At which order in the interaction does each density-matrix bound fail? Diphosphorus (P₂) at 2.7 Å, (10e, 8o)

The bond is stretched from 1.89 to 2.7 Å. H is the Coulomb Hamiltonian of 10 electrons in the 8 active orbitals of a ¹Ag CASSCF/cc-pVDZ solution, with 10 inner orbitals (3 ag, 1 b₂g, 1 b₃g, 3 b₁u, 1 b₂u, 1 b₃u) kept full. The orbitals listed are the canonical Hartree–Fock orbitals of this H. This finite model is defined by its integrals in double precision, and its lower bounds say nothing about the continuum.

Orbitals (D2h labels; main atomic weights):
1 (ag): mainly s (σ); P 3s 91%
2 (b₁u): mainly s (σ); P 3s 89%
3 (ag): σ; P 3p 97%
4 (b₂u), 5 (b₃u): π; P 3p 100%
6 (b₂g), 7 (b₃g): π*; P 3p 100%
8 (b₁u): σ*; P 3p 94%

The determinant Φ with occupations |22222000⟩ lies at −681.2433 hartree. E is H's lowest singlet eigenvalue, in millihartree (mEh) from there, and −E will be called the correlation energy. Now let F be Φ's Fock operator and H(λ) = F + λ(H − F), with integrals again in double precision. E(λ) is its lowest singlet eigenvalue minus ⟨Φ|H(λ)|Φ⟩. How do the lower bounds on E(λ)/λ² depend on λ?

Energy bounds are rounded outwards (lower ones down, upper ones up). The gaps and percentages that follow come from the printed numbers.

⟨H⟩ is linear in the one- and two-electron density matrices (the moments), so its minimum under conditions that every state obeys is a lower bound, here certified in interval arithmetic. The minimizing moments are called the optimum. With annihilators a, occupations n = a†a and their total N, ⟨B†B⟩ ≥ 0 for any linear combination B of monomials aa (D), a†a† (Q) or a†a (G). For aaa (T1) or a†aa (T2), the three-electron terms cancel in ⟨B†B + BB†⟩ ≥ 0. The moments are spin-invariant, and obey the sum rules ⟨X(N − 10)⟩ = ⟨XS_z⟩ = 0 for X = 1 or a†a.

The orbital energies are −772, −669, −348, −287, −287, −42, −42, 80 mEh. As λ → 0, E/λ² tends to the MP2 energy. In it, moving electrons i,j → a,b gives −c(x² + y² − xy)/Δ, with the repulsion integrals x = (i,a|j,b) and y = (i,b|j,a), the rise Δ in orbital energies, and c = 1, 2 or 4 orderings of the indices. The largest terms are:
4,5 → 6,7: (4,6|5,7) = 11 and (4,7|5,6) = 98, so −4×(11² + 98² − 11×98)/490 = −70.6
3,4 → 7,8: (3,7|4,8) = 8 and (3,8|4,7) = 90, so −4×(8² + 90² − 8×90)/673 = −44.2
3,5 → 6,8: (3,6|5,8) = 8 and (3,8|5,6) = 90, so −4×(8² + 90² − 8×90)/673 = −44.2
4,4 → 7,7: (4,7|4,7) = 121, so −121²/490 = −29.9
5,5 → 6,6: (5,6|5,6) = 121, so −121²/490 = −29.9
3,3 → 8,8: (3,8|3,8) = 103, so −103²/856 = −12.4
From unrounded integrals, all terms add up to −246.50 (uncertified).

Bounds on E/λ², from above by the numerically exact full-CI state Ψ, with each gap as a share of that correlation energy. Pauli caps each spin orbital at one electron, and – was not solved. At λ = 2, the lowest state is no longer one that resembles Φ.
λ | weight of Φ | upper | D+Pauli | DQ | DG | DQG | DQG+T1 | DQG+T1+T2
1/32 | 0.99960 | −242.576 | −71948 (29560%) | −1136 (368%) | −275.2 (13%) | −244.352 (0.73%) | −244.062 (0.61%) | –
1/16 | 0.99844 | −238.854 | −37795 (15723%) | −1155 (384%) | −272.4 (14%) | −240.826 (0.83%) | −240.512 (0.69%) | –
1/8 | 0.9941 | −232.0019 | −20775 (8855%) | −1192 (414%) | −267.6 (15%) | −234.59 (1.1%) | −234.20 (0.95%) | −232.0674 (0.028%)
1/4 | 0.9787 | −220.536 | −12299 (5477%) | −1251 (467%) | −260.9 (18%) | −224.86 (2.0%) | −224.28 (1.7%) | −220.873 (0.15%)
1/2 | 0.9236 | −205.686 | −7830 (3707%) | −1295 (530%) | −258.4 (26%) | −214.52 (4.3%) | −213.13 (3.6%) | −207.013 (0.65%)
1 | 0.509 | −216.06 | −4723 (2086%) | −1168 (441%) | −300.2 (39%) | −229.48 (6.2%) | −225.51 (4.4%) | −218.49 (1.1%)
2 | 0.015 | −293.148 | −2600 (787%) | −858 (193%) | −380.6 (30%) | −307.20 (4.8%) | −304.74 (4.0%) | −294.994 (0.63%)
−1/2 | 0.8309 | −330.09 | −10958 (3220%) | −841 (155%) | −386.0 (17%) | −362.2 (9.7%) | −360.5 (9.2%) | −336.29 (1.9%)
−1 | 0.464 | −372.59 | −5953 (1498%) | −713 (91%) | −476.5 (28%) | −414.3 (11%) | −412.0 (11%) | −385.22 (3.4%)
seconds at λ = 1 | – | – | 0.06 | 0.09 | 0.1 | 0.1 | 0.2 | 1.2

If a gap in E goes as λᵖ, then doubling λ multiplies the gap in E/λ² by 2ᵖ⁻².
conditions | λ | p
D+Pauli | 1/32 to 1/16 | 2 + log₂(37556.146/71705.424) = 1.1
DQ | 1/32 to 1/16 | 2 + log₂(916.146/893.424) = 2.0
DG | 1/32 to 1/16 | 2 + log₂(33.546/32.624) = 2.0
DQG | 1/32 to 1/16 | 2 + log₂(1.972/1.776) = 2.2
DQG+T1 | 1/32 to 1/16 | 2 + log₂(1.658/1.486) = 2.2
DQG+T1+T2 | 1/8 to 1/4 | 2 + log₂(0.337/0.0655) = 4.4
To judge by these couplings: D+Pauli fails already at first order; DQ, DG, DQG and DQG+T1 get the second-order (MP2) term wrong; DQG+T1+T2 has an error that falls much faster than λ².

An eigenvalue is the least value of a condition's mean square over B with coefficients of norm 1. These are uncertified, like the moments below (– if above −10⁻⁵).
λ | 1/8 | 1/4 | 1/2 | 1 | 2 | −1/2 | −1
G at the DQ optimum | −0.21 | −0.63 | −1.4 | −2.0 | −1.8 | −0.88 | −1.5
T1 at the DQG optimum | −0.00014 | −0.00068 | −0.0016 | −0.017 | −0.12 | −0.0014 | −0.014
T2 at the DQG optimum | −0.00019 | −0.00089 | −0.0029 | −0.046 | −0.20 | −0.020 | −0.085

At λ = 1/4, the DQ optimum violates G, for example on orbitals 4, 5 [π] and 6, 7 [π*]. Take B₁ = a†₆↑a₅↑, B₂ = a†₄↑a₇↑ and B₃ = a†₅↓a₆↓.
rounded mean of | Ψ | DQ
B₁†B₁ = n₅↑(1−n₆↑) = n₅↑ − n₅↑n₆↑ | 0.991 | 0.955
B₂†B₂ = (1−n₄↑)n₇↑ = n₇↑ − n₄↑n₇↑ | 0.008 | 0.045
B₃†B₃ = (1−n₅↓)n₆↓ = n₆↓ − n₅↓n₆↓ | 0.008 | 0.045
B₁†B₂ = a†₅↑a₆↑a†₄↑a₇↑ = −a†₄↑a†₅↑a₇↑a₆↑ | −0.035 | −0.208
B₁†B₃ = a†₅↑a₆↑a†₅↓a₆↓ = a†₅↑a†₅↓a₆↓a₆↑ | −0.060 | −0.213
B₂†B₃ = a†₇↑a₄↑a†₅↓a₆↓ = −a†₅↓a†₇↑a₆↓a₄↑ | 0.006 | 0.000
For B = B₁ + 2B₂ + 2B₃, the last column gives ⟨B†B⟩ = 0.955 + 4×0.045 + 4×0.045 − 4×0.208 − 4×0.213 + 8×0.000 = −0.369, against 0.723 in Ψ.

At λ = 1/4, the DQG optimum violates T1, for example on orbitals 4, 5 [π] and 6, 7 [π*]. Take B₁ = a₇↓a₅↑a₄↑ and B₂ = a₆↑a₅↓a₅↑ (braces are anticommutators).
rounded mean of | Ψ | DQG
{B₁†, B₁} = n₄↑n₅↑n₇↓ + (1−n₄↑)(1−n₅↑)(1−n₇↓) = 1 − n₄↑ − n₅↑ − n₇↓ + n₄↑n₅↑ + n₄↑n₇↓ + n₅↑n₇↓ | 0.00416 | 0.00409
{B₂†, B₂} = n₅↑n₅↓n₆↑ + (1−n₅↑)(1−n₅↓)(1−n₆↑) | 0.00034 | 0.00006
{B₁†, B₂} = −[n₅↑ + (1−n₅↑)]a†₄↑a†₇↓a₆↑a₅↓ = −a†₄↑a†₇↓a₆↑a₅↓ | −0.00049 | −0.00083
In the last column the cross term's size exceeds the Cauchy–Schwarz limit √(0.00409×0.00006) = 0.00050. For B = B₁ + 4B₂, ⟨B†B + BB†⟩ = 0.00409 + 16×0.00006 − 8×0.00083 = −0.00159, against 0.00568 in Ψ.

At λ = 1/4, the DQG optimum violates T2, for example on orbitals 4, 5 [π] and 6, 7 [π*]. Take B₁ = a†₇↓a₇↑a₆↑ and B₂ = a†₅↓a₇↑a₄↑.
rounded mean of | Ψ | DQG
{B₁†, B₁} = n₆↑n₇↑(1−n₇↓) + (1−n₆↑)(1−n₇↑)n₇↓ = n₇↓ + n₆↑n₇↑ − n₆↑n₇↓ − n₇↑n₇↓ | 0.00398 | 0.00396
{B₂†, B₂} = n₄↑(1−n₅↓)n₇↑ + (1−n₄↑)n₅↓(1−n₇↑) | 0.00016 | 0.00000
{B₁†, B₂} = [n₇↑ + (1−n₇↑)]a†₅↓a†₆↑a₇↓a₄↑ = a†₅↓a†₆↑a₇↓a₄↑ | 0.00049 | 0.00083
In the last column B₂ has a mean square of about zero, which by Cauchy–Schwarz leaves no room for such a cross term. For B = B₁ − 3B₂, ⟨B†B + BB†⟩ = 0.00396 + 9×0.00000 − 6×0.00083 = −0.00102, against 0.00248 in Ψ.

At λ = 2, the DQ optimum violates G, for example on orbitals 4 [π] and 7 [π*]. Take B₁ = a†₄↑a₇↓ and B₂ = a†₇↑a₄↓.
rounded mean of | Ψ | DQ
B₁†B₁ = (1−n₄↑)n₇↓ = n₇↓ − n₄↑n₇↓ | 0.607 | 0.017
B₂†B₂ = n₄↓(1−n₇↑) = n₄↓ − n₄↓n₇↑ | 0.288 | 0.012
B₁†B₂ = a†₇↓a₄↑a†₇↑a₄↓ = −a†₇↑a†₇↓a₄↓a₄↑ | 0.319 | 0.734
In the last column the cross term's size exceeds the Cauchy–Schwarz limit √(0.017×0.012) = 0.014. For B = B₁ − B₂, ⟨B†B⟩ = 0.017 + 0.012 − 2×0.734 = −1.439, against 0.257 in Ψ.

At λ = −1, the DG optimum violates Q, for example on orbitals 4 [π] and 7 [π*]. For B = a†₄↑a†₇↑, B†B = (1−n₄↑)(1−n₇↑) = 1 − n₄↑ − n₇↑ + n₄↑n₇↑ has the rounded mean 0.000 in Ψ, but −0.057 in that optimum.

The DQ gap is 11 times the DG gap with repulsion (λ = 1), and 3.3 times it with attraction (λ = −1).